Pair binding on a seven-site cluster with 15 bonds in the repulsive Hubbard model, over a range of U

The seven sites have one orbital each, and the 15 bonds are 1–2–…–7, 1–4, 1–6, 1–7, 2–5, 2–7, 3–6, 3–7, 4–7 and 5–7. The Hamiltonian is H = −t Σ hᵢⱼ + U Σ nᵢ↑nᵢ↓, where hᵢⱼ = Σσ (c†ᵢσ cⱼσ + h.c.) hops along a bond. Here t = 1, so energies are in units of t.

E(N) is the lowest energy of this finite model with N electrons, and Δ = E(10) + E(8) − 2E(9) is negative when a pair binds. What is its sign throughout 1.5 ≤ U ≤ 4?

Lower bounds are rounded down, intervals where Δ's sign is proved are rounded inwards, and those that contain a change of sign outwards. Percentages come from the printed intervals.

The one-electron levels are −4.372, 0 (four times), 1.372 and 3, so nine free electrons leave an open shell, with seven in the four orbitals at 0. Values on a grid prove nothing in between, but each E is a minimum of functions linear in U, and so is concave. It therefore lies above the chord through any two lower bounds, between their points, and below the straight line ⟨H(U)⟩ of any one trial state, whose slope is that state's number of doubly occupied sites. The lower bounds below come from verified Cholesky factorizations (the numbers of multiplets are 1225 for N = 8, 735 for N = 9 and 441 for N = 10; 3.4 s in all), and the lines from the lowest state at each point, rounded upwards.

U | E(8) ≥ | line above E(8) | E(9) ≥ | line above E(9) | E(10) ≥ | line above E(10)
1.5 | −5.6269 | −8.4707 + 1.896U | −4.3731 | −8.5413 + 2.7789U | −3.1243 | −8.6099 + 3.6572U
1.8 | −5.0695 | −8.3451 + 1.8199U | −3.5480 | −8.4474 + 2.722U | −2.0326 | −8.5502 + 3.621U
2 | −4.7105 | −8.251 + 1.7704U | −3.0074 | −8.3756 + 2.6842U | −1.3108 | −8.5046 + 3.597U
2.2 | −4.3613 | −8.1507 + 1.7225U | −2.4743 | −8.2973 + 2.6469U | −0.5938 | −8.4547 + 3.5732U
2.5 | −3.8548 | −7.9923 + 1.6551U | −1.6885 | −8.1699 + 2.5927U | 0.4729 | −8.3722 + 3.5382U
2.7 | −3.5280 | −7.8839 + 1.6134U | −1.1734 | −8.0799 + 2.558U | 1.1782 | −8.3127 + 3.5152U
2.8 | −3.3677 | −7.8295 + 1.5936U | −0.9185 | −8.0339 + 2.5413U | 1.5292 | −8.2817 + 3.504U
3 | −3.0527 | −7.7207 + 1.5561U | −0.4135 | −7.9403 + 2.509U | 2.2278 | −8.2174 + 3.4818U
3.2 | −2.7451 | −7.613 + 1.5213U | 0.0852 | −7.8457 + 2.4785U | 2.9219 | −8.1505 + 3.4602U
3.5 | −2.2959 | −7.4548 + 1.474U | 0.8223 | −7.7037 + 2.4361U | 3.9553 | −8.0461 + 3.4291U
3.7 | −2.0040 | −7.3522 + 1.4455U | 1.3059 | −6.807 + 2.1928U | 4.6044 | −7.0188 + 3.1415U
4 | −1.5789 | −7.0955 + 1.3792U | 1.9613 | −6.7455 + 2.1768U | 5.5453 | −6.9813 + 3.1317U

The lines above E(9) from U = 3.2 and 3.5 meet at U ≈ 3.34906, at a height of 0.4549. The rival chord, under the mean of E(8) and E(10), is at 0.4567 there and clears both ends too, so Δ > 0 on that whole interval. Between U = 2.2 and 2.5, the chord under E(9) minus the line −8.3027 + 2.64785U above the mean of E(8) and E(10) goes from 0.00313 to −0.005425, which gives Δ < 0 from 2.2 up to 2.309. Between U = 3.5 and 3.7, the chord under the mean of E(8) and E(10) minus the line −7.7037 + 2.4361U above E(9) goes from 0.00705 to −0.00967, which gives Δ > 0 from 3.5 up to 3.584. The points were chosen one at a time, each near the middle of a long stretch that was still open. Using every interval's chords and the lines from its two ends, they decide this much:

point added | proved | share of the range left open
1.5 and 4 | Δ < 0 on (1.5, 1.509); Δ > 0 on (3.942, 4) | 97%
3 | Δ < 0 on (1.5, 1.516); Δ > 0 on (2.994, 3.007) and (3.902, 4) | 95%
2 | Δ < 0 on (1.5, 1.55) and (1.938, 2.033); Δ > 0 on (2.991, 3.007) and (3.902, 4) | 90%
2.5 | Δ < 0 on (1.5, 1.55), (1.938, 2.065) and (2.449, 2.545); Δ > 0 on (2.983, 3.007) and (3.902, 4) | 84%
3.5 | Δ < 0 on (1.5, 1.55), (1.938, 2.065) and (2.449, 2.545); Δ > 0 on (2.983, 3.034), (3.354, 3.554) and (3.835, 4) | 72%
2.8 | Δ < 0 on (1.5, 1.55), (1.938, 2.065), (2.449, 2.57) and (2.775, 2.819); Δ > 0 on (2.966, 3.034), (3.354, 3.554) and (3.835, 4) | 69%
1.8 | Δ < 0 on (1.5, 1.587), (1.705, 2.065), (2.449, 2.57) and (2.775, 2.819); Δ > 0 on (2.966, 3.034), (3.354, 3.554) and (3.835, 4) | 58%
2.2 | Δ < 0 on (1.5, 1.587), (1.705, 2.309), (2.407, 2.57) and (2.775, 2.819); Δ > 0 on (2.966, 3.034), (3.354, 3.554) and (3.835, 4) | 47%
3.2 | Δ < 0 on (1.5, 1.587), (1.705, 2.309), (2.407, 2.57) and (2.775, 2.819); Δ > 0 on (2.966, 3.554) and (3.835, 4) | 34%
3.7 | Δ < 0 on (1.5, 1.587), (1.705, 2.309), (2.407, 2.57), (2.775, 2.819) and (3.657, 3.75); Δ > 0 on (2.966, 3.584) and (3.774, 4) | 27%
2.7 | Δ < 0 on (1.5, 1.587), (1.705, 2.309), (2.407, 2.819) and (3.657, 3.75); Δ > 0 on (2.966, 3.584) and (3.774, 4) | 18%

Δ changes sign somewhere in 2.819 ≤ U ≤ 2.966. Δ changes sign somewhere in 3.584 ≤ U ≤ 3.657. Δ changes sign somewhere in 3.750 ≤ U ≤ 3.774. Repulsion alone thus binds a pair here: at U = 3.7, two copies of the cluster gain at least 0.0109 (in units of t) by holding 8 and 10 electrons instead of 9 each.